Quantum bond vibrations in a C₁₈H₁₂ skeleton with two five-membered rings, one six-membered ring and one eight-membered ring

In a Su–Schrieffer–Heeger model without Coulomb terms, 18 π electrons in all, each of spin ½, move on 18 carbon atoms, bonded along 1–2–3–4–5–6–1, 3–12–11–10–9–8–7–4, 7–15–14–13–8, 13–18–17–16–14. The one-electron matrix h has −t on each of the 21 bonds, and each t is the coordinate of its own untruncated oscillator, with the potential (t − 1)²/κ and the quantum ω. In units of an unstrained bond's hopping, κ = 0.5 and ω = 0.2. Enclose the ground energy E, counted from the free oscillators' zero-point energy.

Bounds are rounded outwards (lower ones down, upper ones up), and both terms of a bond's energy are rounded so as to lower it. The tables' gaps come from the printed numbers.

At t = 1, det(x + h) = (x − 1)²(x¹⁶ + 2x¹⁵ − 18x¹⁴ − 38x¹³ + 122x¹² + 278x¹¹ − 384x¹⁰ − 994x⁹ + 535x⁸ + 1810x⁷ − 168x⁶ − 1558x⁵ − 203x⁴ + 494x³ + 69x² − 42x − 1). The occupied Hückel levels are −2.517, −2.175, −1.734, −1.586, −1.320, −1.000, −1.000, −0.590, −0.285, which before rounding give −24.412. A Lewis structure that doubles 1–2, 3–12, 4–7, 5–6, 8–9, 10–11, 13–18, 14–15, 16–17, at t = 1.5, gives E ≤ −9·2.5 = −22.5.

At any geometry the electrons' energy is at least −tr|X|, with X = h − μ, and tr|X| ≤ tr(A + XA⁻¹X)/2 for every matrix A > 0. That is quadratic in the t's, so H lies above a set of softened harmonic oscillators. For μ = 0 and a diagonal A, each atom adds −A/2. A bond gains −ct², with c the mean of 1/A on its two atoms, and its ground energy is −c/(1 − κc) + (ω/2)(√(1 − κc) − 1).
A = 2, as in McClelland's bound, gives E ≥ −18·1 − 21(0.6667 + 0.0134) = −32.2821. Better, take A = 1.9 on the twelve atoms with two bonds and 2.3 on the six atoms with three bonds:
eight bonds of type 2–2: c = 10/19, 1 − κc = 14/19, energy −0.7143 − 0.0142
eight bonds of type 2–3: c = 210/437, 1 − κc = 332/437, energy −0.6326 − 0.0129
five bonds of type 3–3: c = 10/23, 1 − κc = 18/23, energy −0.5556 − 0.0116
So E ≥ −(12·1.9 + 6·2.3)/2 − 8·0.7285 − 8·0.6455 − 5·0.5672 = −32.128.

From above, relaxing the bonds to t = 1 + κp, with p the bond order, moves the levels to −3.19, −2.81, −2.28, −2.05, −1.72, −1.32, −1.28, −0.76, −0.46, at an elastic cost of 3.678. From the unrounded levels, that determinant gives E ≤ −28.065, and mixing in states with one phonon and one electron–hole pair gives E ≤ −28.180 (40 ms). The unrounded levels' HOMO–LUMO gap goes from 0.308 to 0.510. The tables give upper minus lower bound relative to the upper bound's gain over Hückel, here 3.768. The choice A = |X|, with μ at the Fermi level, makes the inequality exact at one geometry. At the relaxed one its diagonal is 1.76, 1.71, 2.02, 1.98, 1.72, 1.75, 1.93, 1.90, 1.67, 1.65, 1.72, 1.61, 1.92, 1.96, 1.59, 1.58, 1.70, 1.60. The first two rows are worked above, and each later bound is a separate certificate with a full matrix A.
A | E ≥ | gap
a number | −32.2821 | 109%
by number of bonds | −32.128 | 105%
|X| with every t ≈ 1.29 | −30.570 | 63%
|X| at the relaxed geometry | −28.719 | 14%
optimized (30 ms) | −28.636 | 12%

At the relaxed geometry the comparison potential touches the true one and is convex, so for classical nuclei that geometry is the global minimum (to 10⁻⁶ in energy). The optimized A leaves frequencies of 0.58 to 0.88 times ω. Against the determinant it loses 0.571, 9.5% of that in the potential's minimum and 90.5% in zero-point energy, while the phonon admixture gains 0.115. Uncertified:
bonds | Hückel p | relaxed t | mean t in the lower bound
1–2 | 0.69 | 1.35 | 1.34
1–6 | 0.63 | 1.31 | 1.31
2–3 | 0.59 | 1.30 | 1.29
3–4 | 0.52 | 1.27 | 1.26
3–12 | 0.49 | 1.23 | 1.23
4–5 | 0.62 | 1.31 | 1.30
4–7 | 0.42 | 1.20 | 1.20
5–6 | 0.67 | 1.34 | 1.34
7–8 | 0.39 | 1.17 | 1.20
7–15 | 0.72 | 1.39 | 1.34
8–9 | 0.59 | 1.29 | 1.28
8–13 | 0.51 | 1.28 | 1.25
9–10 | 0.65 | 1.34 | 1.33
10–11 | 0.59 | 1.28 | 1.28
11–12 | 0.70 | 1.37 | 1.36
13–14 | 0.50 | 1.25 | 1.24
13–18 | 0.53 | 1.25 | 1.27
14–15 | 0.48 | 1.21 | 1.25
14–16 | 0.60 | 1.32 | 1.28
16–17 | 0.61 | 1.28 | 1.31
17–18 | 0.69 | 1.36 | 1.33

one change | range of relaxed t | E ≥, relaxed A | E ≥, optimized A | E ≤ | gap
ω = 0.03 | as above | −28.164 | −28.161 | −28.085 | 2.1%
ω = 0.3 | as above | −29.045 | −28.885 | −28.228 | 17%
ω = 0.5 | as above | −29.698 | −29.347 | −28.310 | 27%
ω = 1 | as above | −31.331 | −30.382 | −28.468 | 47%
κ = 0.1 | 1.04 to 1.07 | −25.287 | −25.280 | −25.168 | 15%
κ = 0.2 | 1.08 to 1.15 | −26.153 | −26.131 | −25.923 | 14%
κ = 0.3 | 1.11 to 1.23 | −27.013 | −26.973 | −26.676 | 13%
κ = 1.2 | 1.32 to 2.03 | unstable | −34.376 | −33.503 | 9.6%
κ = 1.5 | 1.37 to 2.34 | unstable | −36.841 | −35.855 | 8.6%